Ground state of 6 particles with the Coulomb repulsion 1/r on a sphere under gravity

6 identical classical particles lie on the sphere ρ² + z² = 1, each with the energy U = (1 + z) (ρ is the distance from the z axis). Each of the 15 pairs adds v = 1/r, with r the straight-line distance. Enclose the lowest energy E₀ over all configurations.

Bounds are rounded outwards (lower ones down, upper ones up). Gaps come from the printed bounds, and shares of the gap are rounded so that they add up.

The tangent in r² at r = 1.55 gives v ≥ 0.96774 − 0.13427r² (rounded outwards). All points lie in a ball of squared radius 1, so Σ_pairs r² ≤ 36, while U ≥ 0, and E₀ ≥ 9.68.

The best of 600 numerical descents (point group C3v), with its particles grouped by place on the meridian, and with distances and energies from the unrounded positions:
particles | ρ | z | azimuths φ (°) | nearest r | ΣU | Σv within
3 | 0.999 | 0.049 | 0 120 240 | 1.192 | 3.1476 | 1.7342
3 | 0.654 | −0.757 | 60 180 300 | 1.133 | 0.7303 | 2.6487
Pairs between rows add 6.6644. The total, verified and rounded up, gives E₀ ≤ 14.9252.

Let K(x, x′) = Σ_m K_m(s, s′) cos m(φ − φ′), s being the place on the meridian. If each K_m is a positive semidefinite form in a few functions of s, then Σ_ij K, with i = j included, is a sum of squares. Subtracting it and sharing the one-body terms among the pairs gives E₀ ≥ 15 min [v − 2K(x, x′) + W(x) + W(x′)] with W = [U − K(x, x)]/5. With functions adapted to the trial configuration above, a semidefinite program picks K at sampled positions, and the minimum is then bounded rigorously on small cells that cover all positions. Its dual, the relaxed optimum, is a pair distribution that no configuration need have. The table gives its (uncertified) particle count and mean z in zones cut midway between the rows above, omitting zones with under 0.01 and merging neighbours whose means nearly coincide. Gaps are relative to 6a|v′(a)| = 5.17, with a = 1.16 the median nearest distance.
functions for m = 0, 1, … | relaxed optimum | lower bound | gap | seconds
3 1 | 6 at −0.45 | 14.141 | 15% | 5.9
4 2 1 | 2.91 at −0.09, 3.09 at −0.69 | 14.717 | 4.0% | 5.4
6 3 2 1 1 | 3.51 at −0.09, 2.49 at −0.78 | 14.8657 | 1.2% | 7.9
7 5 4 3 2 1 | 3.55 at −0.1, 2.45 at −0.76 | 14.9151 | 0.20% | 8.8
10 8 7 6 4 3 2 1 1 | 3.48 at −0.07, 2.52 at −0.76 | 14.9223 | 0.056% | 9.0

Of the best kernel's gap of 0.0029 (with shares from unrounded values), 42% is the trial's Σ_ij K, led by m = 3 (27%) and m = 0 (13%). Passing from sampled positions to whole cells loses 33%, and the rest is pairs above the minimum.

The number n of particles with z > cos(5π/8) ≈ −0.383 is 3 in the trial and 3.42 in the best kernel's relaxed optimum. Adding up the table's zones by their means would give 3.48, but the cut runs through a zone. Once n is fixed, pairs with two, one or no particles there can have separate minima. For n = 3 a new kernel gives 3 × 0.9948313 + 9 × 0.9948364 + 3 × 0.9948536 ≥ 14.9225. One more kernel is made for n = 0 to 2 together and one for n = 4 to 6 together (27 s in all), and each n takes the best bound from any kernel, the earlier ones included:
n | E, at least
0 | 14.9528
1 | 14.9452
2 | 14.9278
3 | 14.9225
4 | 14.9235
5 | 14.9263
6 | 14.9269
Bounds above 14.9252 rule out all but n = 3 and 4 for a ground state. In all, 14.9225 ≤ E₀ ≤ 14.9252, a gap of 0.052% against the tangent's 101%.